Band bottom of a hexagonal array of antidots with space group P3̄m1

A particle in the infinite continuum has H = −∇²/(4π²) + V. The cell is spanned by two unit vectors 120° apart and a perpendicular one of length 1.6. With centres in fractional coordinates, V = 0.5 in balls of radius 0.29 centred at (1/3, 2/3, 1/3) and (2/3, 1/3, 2/3); and V = 0 elsewhere. Bound its least energy E₀.

Bounds are rounded outwards (lower ones down, upper ones up), and each term in a sum's upper bound is rounded up. Percentage widths come from the printed numbers.

The balls fill f = 2×(4π/3)×0.29³/(1.6×√3/2) ≈ 0.147456 of the cell. So ⟨V⟩ ≈ 0.073728, its variance is σ² ≈ 0.03143, and 0 ≤ E₀ ≤ 0.0738. Wave vectors are listed in the reciprocal basis, so exp(2πi G·r) is periodic for integers G = (h, j, l), and |G|² = (4/3)[h² + hj + j² + (75/256)l²]. The ground state is periodic, and every wave but the constant has kinetic energy t = |G|² ≥ 0.390625. Temple's bound is ⟨V⟩ − σ²/(0.390625 − ⟨V⟩) ≥ −0.0255, no better than min V. Capping all those t at 0.390625 lowers H to 0.390625 + V minus 0.390625 times the projector on the constant. So E is a lower bound if 0.390625 + V − E is positive, with harmonic mean at least 0.390625. At E = 0.0336 that mean is 1/(0.147456/0.857025 + 0.852544/0.357025) ≈ 0.39063.

The Fourier coefficients are V(G) = V f F S, where F = 3(sin x − x cos x)/x³ at x = 2π|G| × radius, and S is the mean of exp(−2πi G·r) over the centres. Let w sum |V(G)|² over a set of equivalent G, so that by Parseval the w total σ². Off the constant, H ≥ t, so by the Schur complement any E below 0.390625 with Σ w/(t − E) ≤ ⟨V⟩ − E is a lower bound. Try E = 0.0535, with F and w calculated from unrounded values:

G | count | t | x | F | S | w | w/(t − 0.0535) ≤
(0, 0, 1) | 2 | 25/64 | 1.14 | 0.876 | −0.5 | 0.002086 | 0.00619
(1, 0, 0) | 6 | 4/3 | 2.10 | 0.622 | −0.5 | 0.003153 | 0.00247
(0, 0, 2) | 2 | 1.5625 | 2.28 | 0.569 | −0.5 | 0.000879 | 0.00059
(1, 0, 1) | 6 | 331/192 | 2.39 | 0.533 | −0.5 | 0.002316 | 0.00139
(0, 1, 1) | 6 | 331/192 | 2.39 | 0.533 | 1 | 0.009265 | 0.00555
(1, 0, 2) | 6 | 139/48 | 3.10 | 0.316 | 1 | 0.003254 | 0.00115
(0, 1, 2) | 6 | 139/48 | 3.10 | 0.316 | −0.5 | 0.000814 | 0.00029
(0, 0, 3) | 2 | 225/64 | 3.42 | 0.227 | 1 | 0.000560 | 0.00017

The remaining 0.00910, or 29% of σ², has t ≥ 4 and adds at most 0.00231. The total, 0.02011, is under ⟨V⟩ − E ≥ 0.02022, so E₀ ≥ 0.0535, which beats 0.0336.

Now keep all waves below t = Λ, and write [g] for a function's matrix in them. Schur's bound subtracts ([V²] − [V]²)/(Λ − E) from [V]. Capping the kinetic energy at Λ replaces [V] by [1/(Λ + V − E)]⁻¹ − Λ + E, since a positive g is at least [1/g]⁻¹. Either way, E is a lower bound if t plus that matrix has no eigenvalue below E.

waves | Λ | Ritz (upper) | Schur | capped | width/(⟨V⟩ − E₀) | time
1 | 0.391 | 0.074 | −0.006 | 0.033 | 282% | 4 ms
23 | 2.90 | 0.0606 | 0.0571 | 0.0574 | 22% | 4 ms
43 | 4.39 | 0.0596 | 0.0580 | 0.0581 | 10% | 5 ms
135 | 8.85 | 0.05941 | 0.05876 | 0.05878 | 4.3% | 21 ms
391 | 52/3 | 0.05922 | 0.05901 | 0.05901 | 1.4% | 0.2 s
989 | 31.1 | 0.059178 | 0.059095 | 0.059096 | 0.56% | 2.5 s

So 0.059096 ≤ E₀ ≤ 0.059178. The table's percentages take ⟨V⟩ − E₀ as 0.01455. From 135 waves on, the width falls about as Λ^−1.6. The Ritz state has kinetic energy 0.012, and 9.4% of its weight in the balls, which fill 15%.

Second-order perturbation theory has Σw/t ≈ 0.00534 + 0.00236 + 0.00056 + 0.00134 + 0.00537 + 0.00112 + 0.00028 + 0.00016, plus at most 0.00228. Its energy, in [0.0549, 0.0572], is provably too low.

At other strengths:

V scaled by | ⟨V⟩ | capped, one wave | E₀ from 391 waves
−1 | −0.0737 | −0.2330 | [−0.09438, −0.09403]
0.25 | 0.0184 | 0.0143 | [0.01738, 0.01741]
1 | 0.0737 | 0.0336 | [0.05901, 0.05922]
4 | 0.2949 | 0.0492 | [0.1426, 0.1443]